# A lower bound on the energy of every unrestricted Hartree–Fock determinant with a given spin projection: 4 electrons in 3 orbitals of the anion [N-]=C=NF

The anion CFN₂⁻ (SMILES [N-]=C=NF, with its heavy atoms numbered from the left). Bond lengths in Å: N1–C 1.17; C–N3 1.27. We keep 4 electrons in 3 localized RHF/6-31G orbitals, and freeze the other 26. Filled in the mean field: 1 = π(N1–C), 2 = π(C–N3). Empty: 3 = π*(N1–C–N3).

H = Σ h_pq E_pq + ½ Σ (pq|rs) (E_pq E_rs − δ_qr E_ps), where E_pq = a†_p↑ a_q↑ + a†_p↓ a_q↓. It is defined by these rounded integrals, in units of 10 millihartree, with h_pq = h_qp and (pq|rs) = (qp|rs) = (rs|pq). Any others are zero.
h11 = −134, h22 = −135, h33 = −98, h12 = −10, h13 = 5, h23 = 1
(11|11) = 55, (11|22) = 27, (11|33) = 47, (22|22) = 59, (22|33) = 40, (33|33) = 51
(12|12) = 1, (13|13) = 12, (23|23) = 9
(11|12) = −1, (11|13) = 7, (11|23) = −8, (22|12) = 1, (22|13) = −7, (22|23) = 11, (33|12) = 2, (33|13) = −2, (33|23) = −4
(12|13) = −4, (12|23) = −1, (13|23) = −1

Proved bounds are rounded outwards, and the gaps between them come from the printed numbers. Means, estimates and other approximate numbers below are rounded one at a time, so a list of them can miss its exact total in the last digit, and one that shows as zero may just be small.

Let E be the lowest energy of any single determinant with two up and two down electrons, whose orbitals are real combinations of these and may differ between the spins. A self-consistent field calculation finds only a stationary point. The aim is to prove how far below it the global minimum can be.

## The energy as a quadratic polynomial

A determinant is described by a density matrix γ for each spin, which is symmetric, has γ² = γ, and has the number of electrons as its trace. The mean-field determinant |220⟩ has the energy −318. If δ↑ and δ↓ are the changes in γ from it, and δ is their sum, the energy changes by exactly
Σ_σ tr F_σ δ_σ + ½ Σ (pq|rs) δ_pq δ_rs − ½ Σ_σ Σ (pr|qs) δ_σpq δ_σrs.
Its Fock matrix F_σpq = h_pq + Σ (pq|rs)(γ↑ + γ↓)_rs − Σ (pr|qs) γ_σrs is
for both spins: F11 = −26, F22 = −23, F33 = 55, F12 = −10, F13 = −1
The exchange term makes this polynomial non-convex. But we may add Σ_σ tr Λ_σ (γ_σ² − γ_σ) for any symmetric matrices Λ, as that is zero for every determinant. It adds tr Λ δ² to the quadratic part. If that makes it positive definite, completing the square gives a lower bound. We settle for the first such bound that comes within 2 millihartree of our upper bound, if one does.

## The natural multipliers

To cancel the linear terms among the filled orbitals and among the empty ones, take Λ = γ (μ − F) γ + (1 − γ)(F − μ)(1 − γ), where μ is free because the trace of δ_σ is zero. That leaves only the elements of F between filled and empty orbitals, which vanish at a stationary point. Choose μ to make the quadratic part as positive as possible:
for both spins, μ = 42: Λ11 = 68, Λ22 = 65, Λ33 = 13, Λ12 = 10

Two kinds of change are most likely to make the quadratic part negative, because they move the two spins oppositely and so cost no Coulomb energy. Let Δ = F_aa − F_ii, averaged over the spins that move. Rotating a filled orbital i towards an empty one a, with δ↑_ia = −δ↓_ia = x, gives 2x² (Δ − (ii|aa) − (ia|ia)). Moving occupation, with δ↑_aa = −δ↑_ii = −δ↓_aa = δ↓_ii = x, gives 2x² (Δ − ½ (ii|ii) − ½ (aa|aa) + (ia|ia)).

| i → a | Δ | bracket for rotating | bracket for moving occupation |
| --- | --- | --- | --- |
| 1 → 3 | 81 | 22 | 40 |
| 2 → 3 | 78 | 29 | 32 |

An exact Cholesky factorization shows that the quadratic part is positive definite on traceless δ↑ and δ↓. Its lowest eigenvalue, for tr δ↑² + tr δ↓² = 1, is about 5.7. Completing the square on the linear terms that remain puts the polynomial's minimum at most 0.04 below −318, so E ≥ −318.04.

Going downhill numerically from 40 random starts gets only about 0.029 below the mean field, so we keep the mean-field determinant.

## What correlation adds

Let E′ be the lowest energy of any state of 4 electrons.

H is small enough to diagonalize numerically, so we use the ground state and its energy to choose a short trial state, allowing up to six configurations and 20 determinants in all. For an upper bound, mix these configurations, where |220⟩ means a†_1↑ a†_1↓ a†_2↑ a†_2↓ acting on the vacuum, and so on:
φ1 = |220⟩
φ2 = |022⟩
φ3 = |202⟩
The determinant |220⟩ has the energy −2·134 − 2·135 + 55 + 59 + 4·27 − 2·1 = −318. By the Slater–Condon rules, the lower triangle of ⟨φi|H + 318|φj⟩ is
φ1: 0
φ2: 12, 104
φ3: 9, 1, 124
Take ψ′ = 50 φ1 − 6 φ2 − 4 φ3. Then ⟨ψ′|H + 318|ψ′⟩ = −5024 and ⟨ψ′|ψ′⟩ = 2552, so E′ ≤ −318 − 5024/2552 ≤ −319.96.

So no such determinant comes within 1.92 of the true energy.

## Result

So −318.04 ≤ E ≤ −318.00 is proved for this Hamiltonian. No such determinant is more than 0.04 below the mean-field one.

# The same method for 5 electrons in 4 orbitals of F···Cl···NH₂ with Cl 1.69 Å from F and 2.93 Å from N

The reacting complex F···Cl···NH₂, with Cl 1.69 Å from F and 2.93 Å from N, in a straight line. Its heavy atoms lie in the xy plane. We keep 5 electrons in 4 localized ROHF/6-31G orbitals of the doublet, and freeze the other 30. Filled in the mean field: 1 = σ(Cl–F), 2 = pz(Cl). Half filled: 3 = p(N). Empty: 4 = σ*(Cl–F).

H = Σ h_pq E_pq + ½ Σ (pq|rs) (E_pq E_rs − δ_qr E_ps), where E_pq = a†_p↑ a_q↑ + a†_p↓ a_q↓. It is defined by these rounded integrals, in units of 10 millihartree, with h_pq = h_qp and (pq|rs) = (qp|rs) = (rs|pq). Any others are zero.
h11 = −247, h22 = −199, h33 = −116, h44 = −185, h13 = 1, h14 = −5, h34 = −6
(11|11) = 71, (11|22) = 38, (11|33) = 14, (11|44) = 57, (22|22) = 54, (22|33) = 18, (22|44) = 42, (33|33) = 67, (33|44) = 17, (44|44) = 53
(12|12) = 1, (14|14) = 18, (24|24) = 2
(11|13) = −2, (11|14) = −14, (11|34) = 3, (22|14) = 9, (22|34) = 1, (33|13) = 1, (33|14) = 3, (33|34) = −4, (44|13) = −1, (44|14) = −5, (44|34) = 2
(12|24) = 2, (13|14) = 1, (14|34) = −1

Let E be the lowest energy of any single determinant with three up and two down electrons, whose orbitals are real combinations of these and may differ between the spins.

## The energy as a quadratic polynomial

The mean-field determinant |22↑0⟩ has the energy −669.
Its Fock matrix F_σpq = h_pq + Σ (pq|rs)(γ↑ + γ↓)_rs − Σ (pr|qs) γ_σrs is
for spin up: F11 = −87, F22 = −52, F33 = −52, F44 = 10, F13 = −1, F34 = 1
for spin down: F11 = −87, F22 = −52, F33 = 15, F44 = 10, F34 = −3

## The natural multipliers

Choose μ to make the quadratic part as positive as possible:
for spin up, μ = −16: Λ11 = 71, Λ22 = 36, Λ33 = 36, Λ44 = 26, Λ13 = 1
for spin down, μ = −26: Λ11 = 61, Λ22 = 26, Λ33 = 41, Λ44 = 36, Λ34 = −3

When only one spin can move, either kind gives x² (Δ − (ii|aa) + (ia|ia)).

| i → a | Δ | bracket for rotating | bracket for moving occupation |
| --- | --- | --- | --- |
| 1 → 3, down only | 102 | 88 | 88 |
| 1 → 4 | 97 | 22 | 53 |
| 2 → 3, down only | 67 | 49 | 49 |
| 2 → 4 | 62 | 18 | 10.5 |
| 3 → 4, up only | 62 | 45 | 45 |

Here the quadratic part isn't positive. Its lowest eigenvalue, for tr δ↑² + tr δ↓² = 1, is about −0.29. For example, with the nonzero elements
δ↑11 = 2, δ↑22 = −5, δ↑33 = −5, δ↑44 = 8, δ↑14 = −4, δ↑34 = 1, δ↓11 = −4, δ↓22 = 5, δ↓33 = 4, δ↓44 = −5, δ↓14 = 4, δ↓34 = −1
it is −26. Either there is a lower determinant, or these multipliers are too weak to show that there isn't.

Going downhill numerically from 40 random starts finds nothing that is even a millihartree lower.

## Using the limits on the occupations

So far nothing says directly that each occupation lies between 0 and 1. The term (pp|pp) δ↑_pp δ↓_pp can then be negative even for a filled or an empty orbital, by taking one spin's occupation outside that range. But γ↑_pp γ↓_pp and (1 − γ↑_pp)(1 − γ↓_pp) are nonnegative, so we may subtract multiples of them, which cancels part of that term. Tuning for the most positive quadratic part, with a penalty on large multiples, and then rounding, subtract
44(1 − γ↑11)(1 − γ↓11) + 14(1 − γ↑22)(1 − γ↓22) + 11 γ↑44 γ↓44

Use the same rule for Λ. Choose μ to make the quadratic part as positive as possible, and round:
for spin up, μ = −21: Λ11 = 66, Λ22 = 31, Λ33 = 31, Λ44 = 31, Λ13 = 1
for spin down, μ = −32: Λ11 = 55, Λ22 = 20, Λ33 = 47, Λ44 = 42, Λ34 = −3

An exact Cholesky factorization shows that the quadratic part is positive definite on traceless δ↑ and δ↓. Its lowest eigenvalue, for tr δ↑² + tr δ↓² = 1, is about 3.2. Completing the square on the linear terms that remain puts the polynomial's minimum at most 0.03 below −669, so E ≥ −669.03.

## What correlation adds

Let E′ be the lowest energy of any state of 5 electrons.

H is small enough to diagonalize numerically, so we use the ground state and its energy to choose a short trial state, allowing up to six configurations and 20 determinants in all. For an upper bound, mix these configurations, where |22↑0⟩ means a†_1↑ a†_1↓ a†_2↑ a†_2↓ a†_3↑ acting on the vacuum, and so on:
φ1 = |22↑0⟩
φ2 = |02↑2⟩
The determinant |22↑0⟩ has the energy −2·247 − 2·199 − 116 + 71 + 54 + 4·38 + 2·14 + 2·18 − 2·1 = −669. By the Slater–Condon rules, the lower triangle of ⟨φi|H + 669|φj⟩ is
φ1: 0
φ2: 18, 126
Take ψ′ = 20 φ1 − 3 φ2. Then ⟨ψ′|H + 669|ψ′⟩ = −1026 and ⟨ψ′|ψ′⟩ = 409, so E′ ≤ −669 − 1026/409 ≤ −671.50.

So no such determinant comes within 2.47 of the true energy.

## Result

So −669.03 ≤ E ≤ −669.00 is proved for this Hamiltonian. No such determinant is more than 0.03 below the mean-field one.

# The same method for 5 electrons in 4 orbitals of F···Cl···NH₂ with Cl 2.00 Å from F and 2.14 Å from N

The reacting complex F···Cl···NH₂, with Cl 2.00 Å from F and 2.14 Å from N, in a straight line. Its heavy atoms lie in the xy plane. We keep 5 electrons in 4 localized ROHF/6-31G orbitals of the doublet, and freeze the other 30. Filled in the mean field: 1 = σ(Cl–F), 2 = pz(Cl). Half filled: 3 = p(N). Empty: 4 = σ*(Cl–F).

H = Σ h_pq E_pq + ½ Σ (pq|rs) (E_pq E_rs − δ_qr E_ps), where E_pq = a†_p↑ a_q↑ + a†_p↓ a_q↓. It is defined by these rounded integrals, in units of 10 millihartree, with h_pq = h_qp and (pq|rs) = (qp|rs) = (rs|pq). Any others are zero.
h11 = −207, h22 = −194, h33 = −140, h44 = −177, h14 = −9, h34 = −12
(11|11) = 63, (11|22) = 33, (11|33) = 18, (11|44) = 47, (22|22) = 54, (22|33) = 23, (22|44) = 41, (33|33) = 65, (33|44) = 28, (44|44) = 46
(12|12) = 1, (13|13) = 2, (14|14) = 17, (24|24) = 2, (34|34) = 3
(11|13) = −6, (11|14) = −14, (11|34) = 6, (22|13) = 1, (22|14) = 10, (22|34) = 2, (33|13) = 5, (33|14) = 4, (33|34) = −8, (44|13) = −2, (44|14) = −1, (44|34) = 3
(12|24) = 1, (13|14) = 4, (13|34) = −2, (14|34) = −2

Let E be the lowest energy of any single determinant with three up and two down electrons, whose orbitals are real combinations of these and may differ between the spins.

## The energy as a quadratic polynomial

The mean-field determinant |22↑0⟩ has the energy −615.
Its Fock matrix F_σpq = h_pq + Σ (pq|rs)(γ↑ + γ↓)_rs − Σ (pr|qs) γ_σrs is
for spin up: F11 = −63, F22 = −52, F33 = −60, F44 = 5, F13 = −4, F14 = 2
for spin down: F11 = −61, F22 = −52, F33 = 5, F44 = 8, F13 = 1, F34 = −8

## The natural multipliers

Choose μ to make the quadratic part as positive as possible:
for spin up, μ = 1: Λ11 = 64, Λ22 = 53, Λ33 = 61, Λ44 = 4, Λ13 = 4
for spin down, μ = −21: Λ11 = 40, Λ22 = 31, Λ33 = 26, Λ44 = 29, Λ34 = −8

| i → a | Δ | bracket for rotating | bracket for moving occupation |
| --- | --- | --- | --- |
| 1 → 3, down only | 66 | 50 | 50 |
| 1 → 4 | 68.5 | 4.5 | 31 |
| 2 → 3, down only | 57 | 34 | 34 |
| 2 → 4 | 58.5 | 15.5 | 10.5 |
| 3 → 4, up only | 65 | 40 | 40 |

Here the quadratic part isn't positive. Its lowest eigenvalue, for tr δ↑² + tr δ↓² = 1, is about −5.0. For example, with the nonzero elements
δ↑11 = 1, δ↑22 = 2, δ↑33 = 2, δ↑44 = −5, δ↑14 = 1, δ↑34 = −1, δ↓11 = 1, δ↓22 = −1, δ↓33 = −2, δ↓44 = 2, δ↓13 = −1, δ↓14 = −1, δ↓34 = 1
it is −156. Either there is a lower determinant, or these multipliers are too weak to show that there isn't.

## A lower determinant

Going downhill numerically from 40 random starts, and keeping the lowest result, leads to these orbitals, as unnormalized combinations of orbitals 1 to 4:
for spin up: (1, 0, 0, −0.2), (0, 1, 0, 0) and (0, 0, 1, 0.04)
for spin down: (1, 0, 0.05, 0.18) and (0, 1, 0, 0)
Its occupations are about (1.93, 2.00, 1.00, 0.07), and its mean of S² is about 0.88. Evaluating its energy exactly gives E ≤ −615.46, which is about 0.46 below the mean field.

Its Fock matrix, which the working uses unrounded, has these elements, apart from any that round to zero:
for spin up: F11 = −67.6, F22 = −51.2, F33 = −59.8, F44 = 3.2, F13 = −2.3, F14 = 14.5, F34 = −2
for spin down: F11 = −54.8, F22 = −51.9, F33 = 5.6, F44 = 7.6, F13 = −1.7, F14 = −11.4, F34 = −7.7

With the same rule for Λ about this determinant, the best choice is μ = −5 for spin up and μ = −22 for spin down.

The quadratic part's lowest eigenvalue is then about −2.7, which isn't enough.

## Using the limits on the occupations

Tuning for the most positive quadratic part, with a penalty on large multiples, and then rounding, subtract
64(1 − γ↑11)(1 − γ↓11)

With the same rule for Λ about this determinant, the best choice is μ = −9 for spin up and μ = −23 for spin down.

The quadratic part's lowest eigenvalue is then about −0.85, which isn't enough.

## Tuning all the multipliers

Large enough multipliers always make the quadratic part positive, but they leave a linear term, and completing the square then costs something. Tuning all the multipliers numerically for the best bound, with a safety margin so that the quadratic part stays positive when they are rounded, gives
for spin up: Λ11 = 59.7, Λ22 = 41.1, Λ33 = 49.4, Λ44 = 16.7, Λ13 = 2.1, Λ14 = −5, Λ34 = 2.9
for spin down: Λ11 = 37.9, Λ22 = 28.7, Λ33 = 28.8, Λ44 = 32.2, Λ13 = −1.3, Λ14 = −5.2, Λ34 = −7.7
and, in place of any earlier ones, the nonnegative products to subtract are 18.8(1 − γ↑11)(1 − γ↓11).

An exact Cholesky factorization shows that the quadratic part is positive definite on traceless δ↑ and δ↓. Its lowest eigenvalue, for tr δ↑² + tr δ↓² = 1, is about 0.17. Completing the square on the linear terms that remain puts the polynomial's minimum at most 0.15 below −615.46, so E ≥ −615.61.

## What correlation adds

Let E′ be the lowest energy of any state of 5 electrons.

H is small enough to diagonalize numerically, so we use the ground state and its energy to choose a short trial state, allowing up to six configurations and 20 determinants in all. For an upper bound, mix these configurations, where |22↑0⟩ means a†_1↑ a†_1↓ a†_2↑ a†_2↓ a†_3↑ acting on the vacuum, and so on:
φ1 = |22↑0⟩
φ2 = |02↑2⟩
φ3 = |↑2↑↓⟩ − |↑2↓↑⟩
φ4 = |022↑⟩
The determinant |22↑0⟩ has the energy −2·207 − 2·194 − 140 + 63 + 54 + 4·33 + 2·18 + 2·23 − 2·1 − 2 = −615. By the Slater–Condon rules, the lower triangle of ⟨φi|H + 615|φj⟩ is
φ1: 0
φ2: 17, 92
φ3: 2, −17, 69
φ4: −4, 13, −9, 114
Take ψ′ = 20 φ1 − 4 φ2 − φ3 + φ4. Then ⟨ψ′|H + 615|ψ′⟩ = −1527 and ⟨ψ′|ψ′⟩ = 419, so E′ ≤ −615 − 1527/419 ≤ −618.64.

So no such determinant comes within 3.03 of the true energy.

## Result

So −615.61 ≤ E ≤ −615.46 is proved for this Hamiltonian. No such determinant is more than 0.15 below the one that was found.

# The same method for 5 electrons in 4 orbitals of F···Cl···NH₂ with Cl 2.28 Å from F and 1.96 Å from N

The reacting complex F···Cl···NH₂, with Cl 2.28 Å from F and 1.96 Å from N, in a straight line. Its heavy atoms lie in the xy plane. We keep 5 electrons in 4 localized ROHF/6-31G orbitals of the doublet, and freeze the other 30. Filled in the mean field: 1 = σ(Cl–F), 2 = pz(Cl). Half filled: 3 = p(N). Empty: 4 = σ*(F–Cl–N).

H = Σ h_pq E_pq + ½ Σ (pq|rs) (E_pq E_rs − δ_qr E_ps), where E_pq = a†_p↑ a_q↑ + a†_p↓ a_q↓. It is defined by these rounded integrals, in units of 10 millihartree, with h_pq = h_qp and (pq|rs) = (qp|rs) = (rs|pq). Any others are zero.
h11 = −184, h22 = −189, h33 = −148, h44 = −169, h13 = −1, h14 = 8, h34 = 11
(11|11) = 61, (11|22) = 29, (11|33) = 20, (11|44) = 39, (22|22) = 54, (22|33) = 25, (22|44) = 40, (33|33) = 62, (33|44) = 33, (44|44) = 44
(12|12) = 1, (13|13) = 3, (14|14) = 14, (24|24) = 2, (34|34) = 4
(11|13) = −9, (11|14) = 15, (11|34) = −7, (22|13) = 1, (22|14) = −10, (22|34) = −2, (33|13) = 7, (33|14) = −4, (33|34) = 8, (44|14) = −2, (44|34) = −1
(12|24) = −1, (13|14) = −5, (13|34) = 2, (14|34) = −2

Let E be the lowest energy of any single determinant with three up and two down electrons, whose orbitals are real combinations of these and may differ between the spins.

## The energy as a quadratic polynomial

The mean-field determinant |22↑0⟩ has the energy −578.
Its Fock matrix F_σpq = h_pq + Σ (pq|rs)(γ↑ + γ↓)_rs − Σ (pr|qs) γ_σrs is
for spin up: F11 = −49, F22 = −53, F33 = −61, F44 = 2, F13 = −8, F14 = −2, F34 = −2
for spin down: F11 = −46, F22 = −53, F33 = 1, F44 = 6, F13 = −1, F34 = 6

## The natural multipliers

Choose μ to make the quadratic part as positive as possible:
for spin up, μ = 6: Λ11 = 55, Λ22 = 59, Λ33 = 67, Λ44 = −4, Λ13 = 8
for spin down, μ = −9: Λ11 = 37, Λ22 = 44, Λ33 = 10, Λ44 = 15, Λ34 = 6

| i → a | Δ | bracket for rotating | bracket for moving occupation |
| --- | --- | --- | --- |
| 1 → 3, down only | 47 | 30 | 30 |
| 1 → 4 | 51.5 | −1.5 | 13 |
| 2 → 3, down only | 54 | 29 | 29 |
| 2 → 4 | 57 | 15 | 10 |
| 3 → 4, up only | 63 | 34 | 34 |

Here the quadratic part isn't positive. Its lowest eigenvalue, for tr δ↑² + tr δ↓² = 1, is about −11. For example, with the nonzero elements
δ↑11 = 1, δ↑22 = 1, δ↑33 = 1, δ↑44 = −3, δ↑14 = 1, δ↓33 = −1, δ↓44 = 1, δ↓14 = −1
it is −148. Either there is a lower determinant, or these multipliers are too weak to show that there isn't.

## A lower determinant

Going downhill numerically from 40 random starts, and keeping the lowest result, leads to these orbitals, as unnormalized combinations of orbitals 1 to 4:
for spin up: (1, 0, 0, 0.31), (0, 1, 0, 0) and (0, 0, 1, −0.03)
for spin down: (1, 0, 0.23, −0.36) and (0, 1, 0, 0)
Its occupations are about (1.76, 2.00, 1.04, 0.20), and its mean of S² is about 1.09. Evaluating its energy exactly gives E ≤ −579.84, which is about 1.84 below the mean field.

Its Fock matrix, which the working uses unrounded, has these elements, apart from any that round to zero:
for spin up: F11 = −62.6, F22 = −49.3, F33 = −56, F44 = 1.5, F13 = −1.9, F14 = −21.9, F34 = 1.2
for spin down: F11 = −35.4, F22 = −50.4, F33 = 3.7, F44 = 3.6, F13 = −7.2, F14 = 14.3, F34 = 9.3

With the same rule for Λ about this determinant, the best choice is μ = −6 for spin up and μ = −27 for spin down.

The quadratic part's lowest eigenvalue is then about −5.0, which isn't enough.

## Using the limits on the occupations

Tuning for the most positive quadratic part, with a penalty on large multiples, and then rounding, subtract
66(1 − γ↑11)(1 − γ↓11) + 15 γ↑44 γ↓44

With the same rule for Λ about this determinant, the best choice is μ = −11 for spin up and μ = −22 for spin down.

The quadratic part's lowest eigenvalue is then about −2.0, which isn't enough.

## Tuning all the multipliers

Tuning all the multipliers numerically for the best bound, with a safety margin so that the quadratic part stays positive when they are rounded, gives
for spin up: Λ11 = 52.8, Λ22 = 38.5, Λ33 = 44.7, Λ44 = 18.5, Λ13 = 2.6, Λ14 = 5.1, Λ34 = −0.9
for spin down: Λ11 = 34.8, Λ22 = 29.7, Λ33 = 27.4, Λ44 = 34.6, Λ13 = −3.5, Λ14 = 9.7, Λ34 = 5.2
and, in place of any earlier ones, the nonnegative products to subtract are 2.7(1 − γ↑11)(1 − γ↓11) + 29.8(1 − γ↑22)(1 − γ↓22) + 1.9 γ↑44 γ↓44.

An exact Cholesky factorization shows that the quadratic part is positive definite on traceless δ↑ and δ↓. Its lowest eigenvalue, for tr δ↑² + tr δ↓² = 1, is about 0.12. Completing the square on the linear terms that remain puts the polynomial's minimum at most 2.39 below −579.84, so E ≥ −582.23.

That leaves room for a lower determinant, so we try 260 more random starts, but they do no better than the first 40.

## Result

So −582.23 ≤ E ≤ −579.84 is proved for this Hamiltonian. No such determinant is more than 2.39 below the one that was found.

# The same method for 5 electrons in 4 orbitals of the carbon dioxide anion with its C–O3 bond stretched to 2.25 Å

The carbon dioxide anion (CO₂⁻, SMILES O=[C][O-], with its heavy atoms numbered from the left), with its C–O3 bond stretched from 1.25 to 2.25 Å. It lies in the xy plane. Bond lengths in Å: O1–C 1.25. We keep 5 electrons in 4 localized ROHF/6-31G orbitals of the doublet, and freeze the other 18. Filled in the mean field: 1 = sp(C), 2 = πz(O1–C). Half filled: 3 = p(O3). Empty: 4 = πz*(O1–C).

H = Σ h_pq E_pq + ½ Σ (pq|rs) (E_pq E_rs − δ_qr E_ps), where E_pq = a†_p↑ a_q↑ + a†_p↓ a_q↓. It is defined by these rounded integrals, in units of 10 millihartree, with h_pq = h_qp and (pq|rs) = (qp|rs) = (rs|pq). Any others are zero.
h11 = −197, h22 = −185, h33 = −107, h44 = −165, h13 = −2, h24 = 8
(11|11) = 65, (11|22) = 35, (11|33) = 25, (11|44) = 52, (22|22) = 62, (22|33) = 18, (22|44) = 48, (33|33) = 76, (33|44) = 22, (44|44) = 56
(12|12) = 2, (13|13) = 1, (14|14) = 8, (24|24) = 13
(11|13) = 3, (11|24) = −11, (22|13) = 2, (22|24) = 12, (33|13) = −3, (33|24) = −3, (44|13) = 2, (44|24) = −4
(12|14) = −4, (14|34) = 1

Let E be the lowest energy of any single determinant with three up and two down electrons, whose orbitals are real combinations of these and may differ between the spins.

## The energy as a quadratic polynomial

The mean-field determinant |22↑0⟩ has the energy −523.
Its Fock matrix F_σpq = h_pq + Σ (pq|rs)(γ↑ + γ↓)_rs − Σ (pr|qs) γ_σrs is
for spin up: F11 = −40, F22 = −37, F33 = −22, F44 = 36, F13 = 5, F24 = −1
for spin down: F11 = −39, F22 = −37, F33 = 54, F44 = 36, F13 = 2, F24 = −1

## The natural multipliers

Choose μ to make the quadratic part as positive as possible:
for spin up, μ = 10: Λ11 = 50, Λ22 = 47, Λ33 = 32, Λ44 = 26, Λ13 = −5
for spin down, μ = 4: Λ11 = 43, Λ22 = 41, Λ33 = 50, Λ44 = 32

| i → a | Δ | bracket for rotating | bracket for moving occupation |
| --- | --- | --- | --- |
| 1 → 3, down only | 93 | 69 | 69 |
| 1 → 4 | 75.5 | 15.5 | 23 |
| 2 → 3, down only | 91 | 73 | 73 |
| 2 → 4 | 73 | 12 | 27 |
| 3 → 4, up only | 58 | 36 | 36 |

Here the quadratic part isn't positive. Its lowest eigenvalue, for tr δ↑² + tr δ↓² = 1, is about −0.018. For example, with the nonzero elements
δ↑11 = −6, δ↑22 = 9, δ↑33 = 20, δ↑44 = −23, δ↑24 = 18, δ↓11 = 9, δ↓22 = −9, δ↓33 = −16, δ↓44 = 16, δ↓13 = 2, δ↓24 = −17
it is −14. Either there is a lower determinant, or these multipliers are too weak to show that there isn't.

Going downhill numerically from 40 random starts finds nothing that is even a millihartree lower.

## Using the limits on the occupations

Tuning for the most positive quadratic part, with a penalty on large multiples, and then rounding, subtract
29(1 − γ↑11)(1 − γ↓11) + 42(1 − γ↑22)(1 − γ↓22) + 18 γ↑44 γ↓44

Use the same rule for Λ. Choose μ to make the quadratic part as positive as possible, and round:
for spin up, μ = 4: Λ11 = 44, Λ22 = 41, Λ33 = 26, Λ44 = 32, Λ13 = −5
for spin down, μ = −1: Λ11 = 38, Λ22 = 36, Λ33 = 55, Λ44 = 37

An exact Cholesky factorization shows that the quadratic part is positive definite on traceless δ↑ and δ↓. Its lowest eigenvalue, for tr δ↑² + tr δ↓² = 1, is about 2.6. Completing the square on the linear terms that remain puts the polynomial's minimum at most 0.11 below −523, so E ≥ −523.11.

## What correlation adds

Let E′ be the lowest energy of any state of 5 electrons.

H is small enough to diagonalize numerically, so we use the ground state and its energy to choose a short trial state, allowing up to six configurations and 20 determinants in all. For an upper bound, mix these configurations, where |22↑0⟩ means a†_1↑ a†_1↓ a†_2↑ a†_2↓ a†_3↑ acting on the vacuum, and so on:
φ1 = |22↑0⟩
φ2 = |20↑2⟩
φ3 = |02↑2⟩
The determinant |22↑0⟩ has the energy −2·197 − 2·185 − 107 + 65 + 62 + 4·35 + 2·25 + 2·18 − 2·2 − 1 = −523. By the Slater–Condon rules, the lower triangle of ⟨φi|H + 523|φj⟩ is
φ1: 0
φ2: 13, 98
φ3: 8, 2, 80
Take ψ′ = 20 φ1 − 3 φ2 − 2 φ3. Then ⟨ψ′|H + 523|ψ′⟩ = −974 and ⟨ψ′|ψ′⟩ = 413, so E′ ≤ −523 − 974/413 ≤ −525.35.

So no such determinant comes within 2.24 of the true energy.

## Result

So −523.11 ≤ E ≤ −523.00 is proved for this Hamiltonian. No such determinant is more than 0.11 below the mean-field one.